Ising model on the ABC-stacked kagome lattice: how to share the energy among clusters

The infinite ABC-stacked kagome lattice has sites (3,0,0), (1,1,0), (0,1,1), repeated with periods (2,0,1), (0,2,−1) and (−2,2,1), with metric R² = x² + xy + y² + 4z². Each site has a spin σ = ±1, and H = Σ J σᵢσⱼ − Σ h σᵢ, counting each pair once, with couplings labelled by symmetry class.

class | R² | example | pairs per site
1 | 3 | (3,0,0) to (1,1,0) | 2
2 | 5 | (1,1,0) to (0,1,1) | 2
3 | 8 | (−2,1,0) to (0,1,1) | 2

Bound the ground-state energy per site, E₀, for (J₁, J₂, J₃, h) = (4, 4, 3, 6), (6, 4, 1, 4) and (3, −1, −1, 5).

With spatial averages M = ⟨σ⟩ and C = ⟨σᵢσⱼ⟩, the energy per site is E = 2J₁C₁ + 2J₂C₂ + 2J₃C₃ − hM. If a cluster's energy ε averages to E over its symmetry images, then E₀ ≥ min ε. Equal shares divide each coefficient by the number of such terms in the cluster. Optimized shares, from a linear program, move weight between terms that are congruent under the lattice's symmetries. Consistent marginals also allow differences of congruent products that are not in H, which average to zero too. Every bound is checked exactly on all states. The clusters need not be nested, and a site's letter also stands for its value.

sites | cluster | terms in M, C₁, C₂, C₃ | states up to symmetry
4 | a (2,−1,0), b (1,1,0), c (1,−1,1), d (0,1,1) | 4, 2, 2, 2 | 7
6 | a (2,−1,0), b (3,0,0), c (1,1,0), d (1,−1,1), e (−1,0,1), f (0,1,1) | 6, 6, 2, 2 | 24
8 | a (0,−1,−1), b (1,0,−1), c (1,−2,0), d (2,−1,0), e (−2,1,0), f (−1,2,0), g (−1,0,1), k (0,1,1) | 8, 4, 4, 8 | 76
9 | a (1,−2,0), b (−1,−1,0), c (2,−1,0), d (−2,1,0), e (1,1,0), f (−1,2,0), g (1,−1,1), k (−1,0,1), l (0,1,1) | 9, 9, 6, 6 | 104
12 | a (0,−1,−1), b (1,0,−1), c (−1,1,−1), d (1,−2,0), e (−1,−1,0), f (2,−1,0), g (−2,1,0), k (1,1,0), l (−1,2,0), m (1,−1,1), o (−1,0,1), p (0,1,1) | 12, 12, 12, 12 | 414

The 6-site cluster can be checked by hand. The table below lists its states up to symmetry, with their sums of the terms in M, C₁, C₂, C₃, and their energies.
For (4, 4, 3, 6), equal shares for (M, C₁, C₂, C₃) are (−1, 4/3, 4, 3), which gives ε₁ ≥ −50/3. Adding −(1/2)(a + c + d + f) + (b + e) − (ab + bc + de + ef) + 2(ac + df), which averages to 0, gives ε₁′ ≥ −26/3.
For (6, 4, 1, 4), equal shares are (−2/3, 2, 4, 1), which gives ε₂ ≥ −14. Adding −(1/3)(a + c + d + f) + (2/3)(b + e) − (1/3)(ab + bc + de + ef) + (2/3)(ac + df), which averages to 0, gives ε₂′ ≥ −34/3.
For (3, −1, −1, 5), equal shares are (−5/6, 1, −1, −1), which gives ε₃ ≥ −23/3. Adding −(1/3)(ab + bc + de + ef) + (2/3)(ac + df), which averages to 0, gives ε₃′ ≥ −5.

abcdef | sums of its terms | 3ε₁ | 3ε₁′ | 3ε₂ | 3ε₂′ | 6ε₃ | 3ε₃′
++++++ | 6, 6, 2, 2 | 48 | 48 | 54 | 54 | −18 | −9
+++++− | 4, 2, 0, 0 | −4 | −7 | 4 | 4 | −8 | −6
++++−+ | 4, 2, 2, 2 | 38 | 44 | 34 | 34 | −32 | −12
++++−− | 2, 2, 0, 0 | 2 | −7 | 8 | 4 | 2 | −1
+++−+− | 2, 2, −2, −2 | −40 | −22 | −22 | −14 | 26 | 17
+++−−− | 0, 6, −2, −2 | −18 | −18 | 6 | 6 | 60 | 30
++−++− | 2, −2, 2, −2 | −8 | −14 | 2 | 2 | −22 | −15
++−+−+ | 2, −2, 0, 0 | −14 | −11 | −16 | −16 | −22 | −9
++−+−− | 0, −2, 2, −2 | −2 | −14 | 6 | 2 | −12 | −10
++−−++ | 2, −2, −2, 2 | −20 | −26 | −34 | −34 | −22 | −15
++−−+− | 0, −2, 0, 0 | −8 | 7 | −12 | −4 | −12 | −4
++−−−+ | 0, −2, −2, 2 | −14 | −26 | −30 | −34 | −12 | −10
++−−−− | −2, 2, 0, 0 | 14 | 11 | 16 | 16 | 22 | 9
+−++−+ | 2, −2, 2, 2 | 28 | 40 | 14 | 14 | −46 | −15
+−++−− | 0, −2, 0, 0 | −8 | −11 | −12 | −16 | −12 | −4
+−+−+− | 0, −2, −2, −2 | −50 | −26 | −42 | −34 | 12 | 14
+−+−−− | −2, 2, −2, −2 | −28 | −22 | −14 | −14 | 46 | 27
+−−+−− | −2, −2, 2, −2 | 4 | −14 | 10 | 2 | −2 | −5
+−−−+− | −2, −2, 0, 0 | −2 | 7 | −8 | −4 | −2 | 1
+−−−−+ | −2, −2, −2, 2 | −8 | −26 | −26 | −34 | −2 | −5
+−−−−− | −4, 2, 0, 0 | 20 | 11 | 20 | 16 | 32 | 14
−+−−+− | −2, −2, 2, 2 | 40 | 76 | 22 | 38 | −26 | −5
−+−−−− | −4, 2, 2, 2 | 62 | 80 | 50 | 58 | 8 | 8
−−−−−− | −6, 6, 2, 2 | 84 | 84 | 78 | 78 | 42 | 21

For (4, 4, 3, 6), take σ = −1 only at (1,1,0), (0,3,0), (−1,0,1), (0,1,1), (3,1,1), (1,0,2), with periods (4,−2,0), (0,2,2), (2,4,−1) (12-site cell). Its moments (M, C₁, C₂, C₃) are (0, −1/3, −1/3, −1/3), so E₀ ≤ −22/3. The table gives a lowest state of each cluster under equal shares, and its lower bounds. Gaps, in brackets, are relative to the ordering energy (a uniformly random configuration’s energy minus this one’s), 22/3. Consistent marginals gain nothing over optimized shares on these clusters. An entry “same” repeats the bound to its left.

sites | lowest state | equal | optimized
4 | +−−+ | −10 (36%) | same
6 | +−+−+− | −50/3 (127%) | −26/3 (18%)
8 | +−−+−++− | −16 (118%) | −10 (36%)
9 | ++++++−−− | −8 (9.1%) | −22/3
12 | ++−−+−−−++−+ | −22/3 | same

So E₀ = −22/3. On 6 sites equal shares pick +−+−+−, which, averaged over the cluster's symmetries, gives ⟨ac⟩ = 1 but ⟨ab⟩ = −1, although these are congruent.

For (6, 4, 1, 4), take σ = −1 only where x + 2z ≡ 1 mod 4 (6-site cell). Its moments are (1/3, −1/3, −1/3, 1/3), so E₀ ≤ −22/3. Gaps, in brackets, are relative to the ordering energy, 22/3. Consistent marginals gain nothing over optimized shares on these clusters.

sites | lowest state | equal | optimized
4 | +−−+ | −18 (145%) | same
6 | +−+−+− | −14 (91%) | −34/3 (55%)
8 | +−−+−++− | −20 (173%) | −18 (145%)
9 | +−−++−++− | −88/9 (33%) | −22/3
12 | ++−+−−++−++− | −26/3 (18%) | −22/3

So E₀ = −22/3.

For (3, −1, −1, 5), take σ = −1 only where x + y ≡ 0 mod 2 (3-site cell). Its moments are (1/3, −1/3, −1/3, 1), so E₀ ≤ −5. Gaps, in brackets, are relative to the ordering energy, 5. Consistent marginals gain nothing over optimized shares on these clusters.

sites | lowest state | equal | optimized
4 | +−+− | −6 (20%) | same
6 | +−++−+ | −23/3 (53%) | −5
8 | +−+−+−+− | −8 (60%) | −6 (20%)
9 | +−−++−++− | −47/9 (4.4%) | −5
12 | ++−+++−−+++− | −5 | same

So E₀ = −5.

The linear programs for the two largest clusters took 0.05 s on 9 sites and 0.1 s on 12 sites.